Onsager's bound for 72 ions in an anisotropic harmonic trap

72 classical point ions move in three dimensions, each of charge q = 1. A pair at distance r has the energy qq′/r, and the trap gives each particle (x² + 2y² + 2z²)/2. Enclose the lowest energy E₀.

Bounds are rounded outwards (lower ones down, upper ones up), and the balanced spring constants down. Gaps come from the printed bounds.

Onsager's idea is to smear each charge over a ball of radius a. By Newton's theorem that can only lower the repulsions, and it adds the self-energy 3q²/(5a). The result is a charged fluid, whose energy is convex in its density, so it can't lie below the fluid's equilibrium.

The fluid. A uniform ellipsoid with charge Q = 72 cancels the trap if its semi-axes have the product 3Q/5 = 216/5 and its depolarizing factors are 1/5, 2/5 and 2/5. The semi-axes X, Y, Z = 5.09198, 2.91272, 2.91272 balance spring constants of 0.99999, 1.99999, 1.99999, just below the true ones, which keeps the bound valid. Its energy is 0.9Q² R_F(X², Y², Z²) = 4665.6 × 0.277148 ≈ 1293.06, with Carlson's elliptic integral.

Smearing also raises a particle's trap energy by (1/2)qa². The two costs are least at a³ = (3/5)q, when the ball has the fluid's density, and then total 0.9q²/a. So a = 0.8434, and with the unrounded a each particle costs 1.06707. Subtracting 76.83 gives E₀ ≥ 1216.23.

The best of 300 numerical descents gives 1216.23 ≤ E₀ ≤ 1217.47. Smearing adds 10.24 to each of its second moments Σqx², which the table compares with the fluid's.
axis | fluid's edge | farthest particle | fluid's moment | crystal's | smeared crystal's
x | 5.09 | 4.50 | 373.4 | 363.3 | 373.5
y | 2.91 | 2.30 | 122.2 | 112.2 | 122.4
z | 2.91 | 2.30 | 122.2 | 112.0 | 122.2

Overlapping balls account for 15.4% of the gap (uncertified, from unrounded values): 265 pairs within 1.69, the closest at 1.31. The rest is the smeared crystal's energy above the fluid's. Relative to the correlation energy, 75.59, by which the crystal undercuts the 1293.06 of the fluid, the gap is 1.6%. Other shapes, each at its best size, do no better:
smearing | lower bound | gap
hollow spheres | 1212.39 | 6.7%
Gaussian clouds | 1213.62 | 5.1%

By the virial theorem the trap holds a third of E₀, so in any ground state its energy is between 405.41 and 405.83.